A waveguide of width 2 with two bulges

x | 0 | 6 | 12 | 18 | 21 | 27 | 31 | 32 | 36
ceiling | 2 | 3 | 2 | 3 | 0 | 1 | 0 | 0 | 0
floor | 0 | 1 | 0 | −1 | −2 | −3 | −2 | −1 | −2

Two hard walls run straight between these heights, and level beyond them. Bound the eigenvalues λₙ of −∇² below the continuum.

Bounds are rounded outwards (lower ones down, upper ones up), and all levels with the potential V are rounded down. Gaps and percentages come from the printed numbers.

The continuum's edge is π²/4 = 2.467401. A cross-section of width w costs at least V = π²/w², so the lowest level of −f″ + Vf is a lower bound. Trial states f(x) times the local transverse ground state instead see W = V + (π²(a² + ab + b²)/3 + (a − b)²/4)/w², where a and b are the floor's and ceiling's slopes. So every level of −f″ + Wf is an upper bound (Born–Huang).

x | w | a, b | Ww²
0 to 6 | 2 | 1/6, 1/6 | 37π²/36 = 10.14
6 to 12 | 2 | −1/6, −1/6 | 37π²/36 = 10.14
12 to 18 | 2 to 4 | −1/6, 1/6 | 109π²/108 + 1/36 = 9.989
18 to 21 | 4 to 2 | −1/3, −1 | 40π²/27 + 1/9 = 14.73
21 to 27 | 2 to 4 | −1/6, 1/6 | 109π²/108 + 1/36 = 9.989
27 to 31 | 4 to 2 | 1/4, −1/4 | 49π²/48 + 1/16 = 10.14
31 to 32 | 2 to 1 | 1, 0 | 4π²/3 + 1/4 = 13.41
32 to 36 | 1 to 2 | −1/4, 0 | 49π²/48 + 1/64 = 10.09

At the energy edge − κ², the solution that decays on the left starts with f′/f = κ. By Sturm, a level lies lower exactly if f has a node or ends with f′/f < −κ. In unit steps, integrate with each step's least V at κ = 1.3, and with its largest W at κ = 1.1. The integration carries unrounded values.

to x | w there | least V | f′/f | largest W | f′/f
1 | 2 | 2.467 | 1.300 | 2.536 | 1.127
2 | 2 | 2.467 | 1.300 | 2.536 | 1.130
3 | 2 | 2.467 | 1.300 | 2.536 | 1.131
4 | 2 | 2.467 | 1.300 | 2.536 | 1.131
5 | 2 | 2.467 | 1.300 | 2.536 | 1.131
6 | 2 | 2.467 | 1.300 | 2.536 | 1.131
7 | 2 | 2.467 | 1.300 | 2.536 | 1.131
8 | 2 | 2.467 | 1.300 | 2.536 | 1.131
9 | 2 | 2.467 | 1.300 | 2.536 | 1.131
10 | 2 | 2.467 | 1.300 | 2.536 | 1.131
11 | 2 | 2.467 | 1.300 | 2.536 | 1.131
12 | 2 | 2.467 | 1.300 | 2.536 | 1.131
13 | 7/3 | 1.813 | 1.050 | 2.497 | 1.115
14 | 8/3 | 1.388 | 0.831 | 1.835 | 0.826
15 | 3 | 1.097 | 0.639 | 1.405 | 0.540
16 | 10/3 | 0.888 | 0.462 | 1.110 | 0.246
17 | 11/3 | 0.734 | 0.284 | 0.899 | −0.127
18 | 4 | 0.617 | 0.088 | 0.743 | −0.891
19 | 10/3 | 0.617 | −0.075 | 1.326 | −6.4
20 | 8/3 | 0.888 | 0.035 | 2.072 | node
21 | 2 | 1.388 | 0.530 | 3.683 | –
22 | 7/3 | 1.813 | 0.937 | 2.497 | –
23 | 8/3 | 1.388 | 0.812 | 1.835 | –
24 | 3 | 1.097 | 0.634 | 1.405 | –
25 | 10/3 | 0.888 | 0.460 | 1.110 | –
26 | 11/3 | 0.734 | 0.284 | 0.899 | –
27 | 4 | 0.617 | 0.088 | 0.743 | –
28 | 7/2 | 0.617 | −0.075 | 0.828 | –
29 | 3 | 0.806 | −0.051 | 1.126 | –
30 | 5/2 | 1.097 | 0.250 | 1.622 | –
31 | 2 | 1.579 | 0.741 | 2.534 | –
32 | 1 | 2.467 | 1.248 | 13.409 | –
33 | 5/4 | 6.317 | 2.341 | 10.091 | –
34 | 3/2 | 4.386 | 1.909 | 6.458 | –
35 | 7/4 | 3.223 | 1.577 | 4.485 | –
36 | 2 | 2.467 | 1.319 | 3.295 | –

The first ends above −1.3 with no node, so no level is below 0.7774. The second has a node, so λ₁ ≤ 1.258. These and finer steps give these levels, where with V only the first is a bound:

step | levels with V | with W
1 | 0.8558, 0.8764, 1.309, 1.383, 1.744, 1.924, 2.261 | 1.065, 1.199, 1.646, 1.904, 2.228
1/4 | 0.9140, 0.9428, 1.414, 1.491, 1.890, 2.058, 2.4182 | 0.9762, 1.098, 1.517, 1.742, 2.054, 2.350
1/32 | 0.9336, 0.9653, 1.446, 1.526, 1.936, 2.102, 2.46070 | 0.9545, 1.074, 1.483, 1.701, 2.008, 2.297

Cutting off a lead 1.5 widths down with a Robin wall of coefficient κ leaves a tail that costs at least its threshold minus κ². So λₙ is at least the smaller of that and the cut region's n-th level, which finite elements bound by Lehmann–Goerisch. The same functions, with tails that decay at the rate κ, give upper bounds. Binding is the edge minus the upper bound.

n | κ | lower | upper | binding/edge | gap/binding
1 | 1.232 | 0.948944 | 0.948945 | 61.5% | 6.6×10⁻⁵%
2 | 1.189 | 1.05199 | 1.05200 | 57.4% | 0.00071%
3 | 0.9961 | 1.47487 | 1.47488 | 40.2% | 0.0010%
4 | 0.8991 | 1.65872 | 1.65873 | 32.8% | 0.0012%
5 | 0.6939 | 1.98571 | 1.98572 | 19.5% | 0.0021%
6 | 0.5107 | 2.20645 | 2.20646 | 10.6% | 0.0038%

Neumann cuts at x = 0 and 36 leave level 7 at or above 2.521, so exactly six levels lie below the edge. Of the binding energies of the first six, in steps of 1/32, V gives 101%, 106%, 103%, 116%, 110% and 140%, and W gives 100%, 98%, 99%, 95%, 95% and 65%. The stepped V also has one spurious level.